A strict-correlation bound on the ground state of three electrons hopping on 12 sites of a simple cubic lattice

A finite lattice model has three spin-polarized electrons, at most one per site. The sites are A (0,1,0), B (1,1,0), C (2,1,0), D (1,2,0), E (2,2,0), F (1,0,1), G (2,0,1), H (0,1,1), J (1,1,1), K (2,1,1), L (1,2,1), M (1,1,2). The screened pair energy 100 exp(−r/5)/r is rounded to w = 82, 53, 41, 34, 29, 25 at squared distances r² = 1, 2, 3, 4, 5, 6. A uniform field, adding 25 per unit of the first coordinate, gives the rounded site energies v = A 0, B 25, C 50, D 25, E 50, F 25, G 50, H 0, J 25, K 50, L 25, M 25. With n_i counting the particles on site i, the Hamiltonian is Ĥ = T + Σ v_i n_i + W, where W is the total repulsion and T hops with amplitude −t = −5 along the bonds AB, AH, BC, BD, BJ, CE, CK, DE, DL, FG, FJ, GK, HJ, JK, JL, JM. E₀ is its lowest eigenvalue.

Bounds are rounded outwards (lower ones down, upper ones up). Gaps come from the printed numbers.

The pair energies are
   B  C  D  E  F  G  H  J  K  L  M
A 82 34 53 29 41 25 82 53 29 41 29
B    82 82 53 53 41 53 82 53 53 34
C       53 82 41 53 29 53 82 41 29
D          82 29 25 41 53 41 82 29
E             25 29 25 41 53 53 25
F                82 53 82 53 34 53
G                   29 53 82 29 41
H                      82 34 53 53
J                         82 82 82
K                            53 53
L                               53

Upper bounds. Without hopping, the best configuration (list of occupied sites) is AEM, with repulsion 29 + 29 + 25 = 83 and site energy 75, so E₀ ≤ 158. A trial vector from diagonalizing 220 states gives E₀ ≤ 149.76, with ⟨n⟩ = A 0.92, B 0.02, C 0.09, D 0.34, E 0.54, F 0.005, G 0.001, H 0.07, J 0.02, K 0.003, L 0.02, M 0.98 (rounding makes them total 3.01). Gaps are relative to the 8.24 that hopping gains.

Lower bounds. For any potential u, Ĥ = (T + Σ (v_i + u_i) n_i) + (W − Σ u_i n_i). The first part describes free fermions, and is at least the sum of its lowest filled levels, which are rounded down here. The second is classical, and is at least its minimum over the 220 configurations.
1. Take u = 0. The filled levels sum to −6.06 + 3.92 + 13.62 = 11.48. The classical minimum is 83, at AEG (tied with AEM and EGH). So E₀ ≥ 94.48 (gap 671%).
2. Take u = −v, which leaves bare hopping. The filled levels sum to −15.56 − 8.71 − 7.08 = −31.35. The classical minimum is 83 + 75 = 158, at AEM. So E₀ ≥ 126.65 (gap 280%).
3. Take the mean field of the trial occupations, Σ_{j≠i} w_ij ⟨n_j⟩, rounded and shifted: u = (15, 120, 68, 74, 31, 64, 37, 102, 124, 75, 97, 0). The filled levels sum to 14.52 + 24.79 + 79.00 = 118.31. The classical minimum is 159 − 319 = −160, at BHL. So E₀ ≥ −41.69 (gap 2323%).
4. Maximize over u, which is Kohn–Sham theory with the strictly correlated functional, and round: u = (42, 54, 11, 30, 2, 28, 0, 47, 61, 21, 28, 21). The filled levels sum to 38.14 + 44.41 + 45.52 = 128.07. The classical minimum is 92 − 74 = 18, at ACM (tied with 9 others). So E₀ ≥ 146.07 (gap 45%).

Before u is rounded, mixtures of the free ground states and of the classical minima share one density, A 0.72, B 0.03, C 0.07, D 0.35, E 0.39, F 0.17, G 0.25, H 0.28, J 0.04, K 0.02, L 0.17, M 0.52 (uncertified; rounding makes them total 3.01). The gap of 3.69 has two sources: the trial vector lies 2.23 above step 4's sum of levels and 1.46 above its classical minimum. Eight of the vector's likeliest configurations are
configuration | repulsion W | Σu | W − Σu above its minimum | probability
AEM | 29 + 29 + 25 = 83 | 65 | 0 | 0.495
ADM | 53 + 29 + 29 = 111 | 93 | 0 | 0.296
ACM | 34 + 29 + 29 = 92 | 74 | 0 | 0.080
DHM | 41 + 29 + 53 = 123 | 98 | 7 | 0.031
EHM | 25 + 25 + 53 = 103 | 70 | 15 | 0.031
ALM | 41 + 29 + 53 = 123 | 91 | 14 | 0.018
ABM | 82 + 29 + 34 = 145 | 117 | 10 | 0.0099
AEJ | 29 + 53 + 41 = 123 | 105 | 0 | 0.0090

Changing the hopping, with u optimized anew and each gap relative to that hopping's gain:
t | E₀ ≥, with u = 0 | E₀ ≥, best u | E₀ ≤ | gap
2 | 103.0 | 155.730 | 156.209 | 27%
5 | 94.4 | 146.07 | 149.76 | 45%
15 | 53.1 | 95.47 | 107.81 | 25%
50 | −150.1 | −111.41 | −93.26 | 7.2%
200 | −1079.3 | −1039.24 | −1017.90 | 1.8%